Josephson array at offset charge 1/2 on the rectangular lattice: moment bootstrap

On the infinite rectangular lattice, each site has a phase θ and an integer charge n = −i∂/∂θ. A site has 2 horizontal bonds and 2 vertical bonds. With ν = n − 1/2 and θ_ij = θ_i − θ_j,
H = ½ Σ ν_i² − ¼ Σ_horizontal cos θ_ij − (1/8) Σ_vertical cos θ_ij.
Bound the ground-state energy per site, e.

Bounds and proved ranges are rounded outwards (lower ends down, upper ends up). Gaps come from the rounded bounds.

A first lower bound is an uncertainty relation. Let C + iS = ¼ Σ_horizontal exp i(θ − θ_j) + (1/8) Σ_vertical exp i(θ − θ_j) around a site, so that C² + S² ≤ 9/16. For A = ν − i(2/3)S, A†A ≥ 0 reads ν² ≥ (2/3)C − (4/9)S². A site's energy is at least ½ν² − ½C ≥ (2/9)C² − (1/6)C − 1/8, so e ≥ −5/32. Using instead ν² ≥ 1/4 and C ≤ 3/4 gives −1/4.

Trial states give the upper bounds −0.0064 from a mean-field product with ⟨n⟩ = 0.50 and |⟨exp iθ⟩| = 0.67; −0.0133 from a product of clusters of 4 sites.

The bootstrap works with the moments of a large periodic lattice's ground state, which stays a ground state when averaged over the space group, complex conjugation, the global phase and (θ, ν) → (−θ, −ν). Let 1 be a neighbour of site 0 across a horizontal bond and 2 be a neighbour across a vertical bond, with a prime for another such neighbour, and average over the choices. Products are Weyl-ordered. Then
e = ½⟨ν²⟩ − ¼⟨cos(θ₀ − θ₁)⟩ − (1/8)⟨cos(θ₀ − θ₂)⟩.
Minimizing this under constraints that the ground state obeys gives a lower bound. For any operators O, the matrix ⟨O†O′⟩ is positive (positivity), and ⟨[H, O]⟩ = 0 (stationarity). As no O can lower the energy, the matrix G(O, O′) = ½⟨O†[H, O′] + O′†[H, O]⟩ is positive too (stability). For example,
⟨[H, ν₀ exp i(θ₀ − θ₁)]⟩ = −1/8 − (1/8)⟨cos(θ₁ − θ₁′)⟩ − (1/8)⟨cos(θ₁ − θ₂)⟩ − ⟨ν₀ν₁ cos(θ₀ − θ₁)⟩ + ⟨ν₀² cos(θ₀ − θ₁)⟩ + (1/8)⟨cos(2θ₀ − 2θ₁)⟩ + (1/8)⟨cos(2θ₀ − θ₁ − θ₁′)⟩ + (1/8)⟨cos(2θ₀ − θ₁ − θ₂)⟩ = 0
⟨[H, ν₀ exp i(θ₀ − θ₂)]⟩ = −1/16 − ¼⟨cos(θ₁ − θ₂)⟩ − (1/16)⟨cos(θ₂ − θ₂′)⟩ − ⟨ν₀ν₂ cos(θ₀ − θ₂)⟩ + ⟨ν₀² cos(θ₀ − θ₂)⟩ + (1/16)⟨cos(2θ₀ − 2θ₂)⟩ + ¼⟨cos(2θ₀ − θ₁ − θ₂)⟩ + (1/16)⟨cos(2θ₀ − θ₂ − θ₂′)⟩ = 0
G(ν, ν) = ¼⟨cos(θ₀ − θ₁)⟩ + (1/8)⟨cos(θ₀ − θ₂)⟩
G(exp(iθ), exp(iθ)) = 1/2
G(ν exp(iθ), ν exp(iθ)) = 1/8 + (3/2)⟨ν²⟩ + ¼⟨cos(θ₀ − θ₁)⟩ + (1/8)⟨cos(θ₀ − θ₂)⟩
G(exp(iθ), ν exp(iθ)) = 1/4 + ⟨ν²⟩

The first rung is positivity for the operators 1, ν₀, and ν_j and exp ±iθ_0j for the 4 neighbours j of site 0. Later rungs add stationarity and stability, which grow with the moments in use, and these groups of operators (not counting any that the first rung has):
phases (25 operators): exp iθ within three steps
far (32 operators): ν and exp iθ_ij on bonds with an end within one step
two-step (28 operators): exp iθ_ik for two-step paths ijk that contain site 0
doubles (44 operators): exp 2iθ_ij on bonds at site 0, and exp ±i(θ_ji + θ_jk) for paths ijk that contain site 0
kicks (26 operators): exp iθ_i times 1, ν_i, ν_j or exp iθ_ij on the same bonds
currents (16 operators): ν_i exp ±iθ_ij there
integers: ⟨O†N(N − 1)O′⟩ is positive for phase factors O, as N = n₀ or n₀ + n_j is a whole number
Each dual certificate is checked in interval arithmetic. Its residual is controlled by a priori bounds from ⟨ν²⟩ ≤ 1.0, which holds because e is at most the energy of n = 0.

Each row keeps the earlier constraints. Where there was a choice, the first column shows the gap that each candidate would leave, and the best was taken. Gaps to −0.0133 are relative to the best trial state's gain over the state n = 0, which is 1/8 + 0.0133 = 0.1383.
gap if added | added | moments | largest matrix | e ≥ | gap | seconds (other candidates excluded)
– | first rung | 16 | 14 | −0.1216 | 78% | 0.02
phases 78%, far 73%, two-step 63%, doubles 56%, kicks 47%, currents 48%, integers 69%, stationarity 78%, stability 78% | kicks | 51 | 26 | −0.0789 | 47% | 0.02
phases 44%, far 47%, two-step 46%, doubles 47%, currents 47%, integers 35%, stationarity 46%, stability 47% | integers | 97 | 26 | −0.0617 | 35% | 0.05
phases 28%, far 34%, two-step 34%, doubles 35%, currents 28%, stationarity 31%, stability 32% | currents | 100 | 30 | −0.0515 | 28% | 0.06
phases 20%, far 23%, two-step 21%, doubles 25%, stationarity 27%, stability 27% | phases | 150 | 46 | −0.0407 | 20% | 0.09
far 20%, two-step 18%, doubles 19%, stationarity 20%, stability 20% | two-step | 312 | 58 | −0.0388 | 18% | 0.2
far 18%, doubles 18%, stationarity 18%, stability 18% | doubles | 489 | 102 | −0.0384 | 18% | 0.4
far 18%, stationarity 18%, stability 18% | stability | 782 | 102 | −0.0380 | 18% | 1
far 17%, stationarity 18% | far | 993 | 134 | −0.0373 | 17% | 2
– | stationarity | 993 | 134 | −0.0370 | 17% | 3
The last rung has 99 stationarity equations. Its gap is 34% without integers, 20% without currents, 18% without two-step, 18% without doubles, 18% without far, 18% without stability and still 17% without any one of kicks, phases or stationarity.

Some optimal moments of the first and last rungs follow. They are uncertified, and quantities at an optimum use their unrounded values. Extremizing a moment on the last rung, with the energy held below the best trial state's, proves a range for it. A dash marks a first-rung moment that isn't in e.
moment | first rung | last rung | proved range
⟨ν²⟩ | 0.14 | 0.31 | 0.27 to 0.39
⟨cos(θ₀ − θ₁)⟩ | 0.52 | 0.52 | 0.38 to 0.58
⟨cos(θ₀ − θ₂)⟩ | 0.50 | 0.48 | 0.22 to 0.56
⟨ν₀ν₁⟩ | – | −0.07 | −0.16 to 0.06
⟨cos(2θ₀ − 2θ₁)⟩ | – | 0.06 | −0.03 to 0.14
At the last optimum, G(exp(iθ), ν exp(iθ))² ≤ G(exp(iθ), exp(iθ)) G(ν exp(iθ), ν exp(iθ)) reads 0.555² ≤ 0.500 × 0.772. In all, −0.0370 ≤ e ≤ −0.0133.

With kicks, integers, currents, phases and two-step added, at other Josephson couplings:
factor | e ≥ | trial state's e | ⟨ν²⟩
1/4 | 0.0909 | 0.0976 | 0.249 to 0.284
1/2 | 0.052 | 0.066 | 0.249 to 0.337
2 | −0.255 | −0.208 | 0.28 to 0.70
4 | −0.766 | −0.715 | 0.41 to 0.99